A one-dimensional cluster A₂BC with contact forces

The real line holds two bosons A of mass 1, one particle B of mass 2 and a fixed centre C. H = Σpᵢ²/2mᵢ + Σgᵢⱼδ(xᵢ − xⱼ) over six pairs (ħ = 1), where g(AA) = −1, g(AB) = −1, g(AC) = −1 and g(BC) = −2. Is A₂BC stable, and where is the bottom E of its spectrum?

Decimal bounds, including those on the margin of stability, are rounded outwards (lower ones down, upper ones up). Percentages come from the printed bounds.

A pair of reduced mass μ has the cusp exp(−κ|x|), with κ = −μg: κ(AA) = 1 × 1/2 = 1/2, κ(AB) = 1 × 2/3 = 2/3, κ(AC) = 1 × 1 = 1 and κ(BC) = 2 × 2 = 4. So A₂ is bound at −½ × 1/2 × 1 = −1/4, AB is bound at −½ × 2/3 × 1 = −1/3, AC is bound at −½ × 1 × 1 = −1/2 and BC is bound at −½ × 4 × 2 = −4.

Share each particle's kinetic energy equally among its attractive pairs (three for A, three for B), which then have reduced masses μ(AA) = 3/2, μ(AB) = 2, μ(AC) = 3 and μ(BC) = 6. That gives E ≥ −Σμg²/2 = −71/4 = −17.7500.

Barta: E is at least the least Hψ/ψ of any positive ψ. The product ψ of the six cusps cancels every δ, and decays in each gap at the rate a = Σκ of the pairs spanning it. With vᵢ = −∂ᵢ ln ψ/mᵢ, the six orderings up to reflection have
ordering | a | v | Hψ/ψ = −Σ½mv² | probability
AABC | 13/6, 10/3, 6 | −13/6, −7/6, −4/3, 0 | −169/72 − 49/72 − 16/9 = −173/36 | 0.2004
AACB | 13/6, 10/3, 16/3 | −13/6, −7/6, 0, 8/3 | −169/72 − 49/72 − 64/9 = −365/36 | 0.2254
ABAC | 13/6, 37/6, 6 | −13/6, −2, 1/6, 0 | −169/72 − 4 − 1/72 = −229/36 | 0.1083
ABCA | 13/6, 37/6, 13/6 | −13/6, −2, 0, 13/6 | −169/72 − 4 − 169/72 = −313/36 | 0.3000
ACAB | 13/6, 37/6, 16/3 | −13/6, 0, 5/6, 8/3 | −169/72 − 25/72 − 64/9 = −353/36 | 0.1219
BAAC | 16/3, 37/6, 6 | −8/3, −5/6, 1/6, 0 | −64/9 − 25/72 − 1/72 = −269/36 | 0.0440
The least value, in AACB, proves E ≥ −365/36 ≥ −10.1389. The probabilities go as 1/Πa, and averaging with their unrounded values gives E ≤ −8.0696.

The v need not be a gradient. Squaring ∂ᵢ + mᵢvᵢ proves E ≥ −max Σ½mv² whenever the separation speeds of two neighbours, before and after their exchange, add up to at least −2g: 2 for AA, 2 for AB, 2 for AC and 4 for BC. The centre C keeps v = 0. The optimum rounds to this, with v reversed and negated in mirror images.
ordering | v | Σ½mv²
AABC | −2.7, −1.7, −1.77, 0 | 8.2229
AACB | −2.25, −1.25, 0, 2.23 | 8.2854
ABAC | −2.6, −2.21, −0.14, 0 | 8.2739
ABCA | −2.25, −2, 0, 1.86 | 8.26105
ACAB | −1.85, 0, 0.75, 2.5 | 8.2425
BAAC | −2.76, −1.15, −0.15, 0 | 8.2901
In ABCA, for instance, AB has 0.25 + 1.75 = 2 with BACA, BC has 2 + 2 = 4 with ACBA and CA has 1.86 + 0.14 = 2 with ABAC. Hence E ≥ −8.2901.

For an upper bound, let the rate in a gap depend freely on the two groups that it separates: a = 2.2 for A–ABC, 5 for B–A₂C, 6.6 for C–A₂B, 3.5 for A₂–BC and 6.2 for AB–AC.
ordering | probability | v | Σ½mv² | contacts Σga
AABC | 0.1795 | −2.2, −1.3, −1.55, 0 | 5.668 | −2.2 − 3.5 − 13.2 = −18.9
AACB | 0.2369 | −2.2, −1.3, 0, 2.5 | 9.515 | −2.2 − 3.5 − 10 = −15.7
ABAC | 0.1013 | −2.2, −2, −0.4, 0 | 6.500 | −2.2 − 6.2 − 6.6 = −15
ABCA | 0.3040 | −2.2, −2, 0, 2.2 | 8.840 | −2.2 − 12.4 − 2.2 = −16.8
ACAB | 0.1337 | −2.2, 0, 1.2, 2.5 | 9.390 | −2.2 − 6.2 − 5 = −13.4
BAAC | 0.0446 | −2.5, −1.2, −0.4, 0 | 7.050 | −5 − 6.2 − 6.6 = −17.8
The unrounded entries give E ≤ −8.1366, and sums of 3, 8 and 24 such functions, with identical particles told apart and then symmetrized, give −8.1565, −8.1863 and −8.1980 (1.4 s).

Against E ≤ −8.1980, relative gaps are 117% for shared kinetic energy, 24% for Barta and 0.77% for the unrounded v, whose bound is −8.2614 (20 ms). Uncertified, the optimum's multipliers (and the trial state) give probability 0.335 (0.324) to ABCA, 0.248 (0.240) to AACB and 0.139 (0.159) to AABC, the trial state's three likeliest orderings, while ⟨δ⟩ is 1.21 (1.18) for AA, 1.59 (1.55) for AB, 1.77 (1.77) for AC and 4.30 (4.28) for BC.

The same bound on the fragments gives thresholds of at least −5.6126 for A + ABC, −17/4 for A₂ + BC, at least −1.6900 for B + A₂C, at least −1.2223 for C + A₂B and −5/6 for AB + AC. So A₂BC is stable, by at least 2.5854, or about 32% of |E|.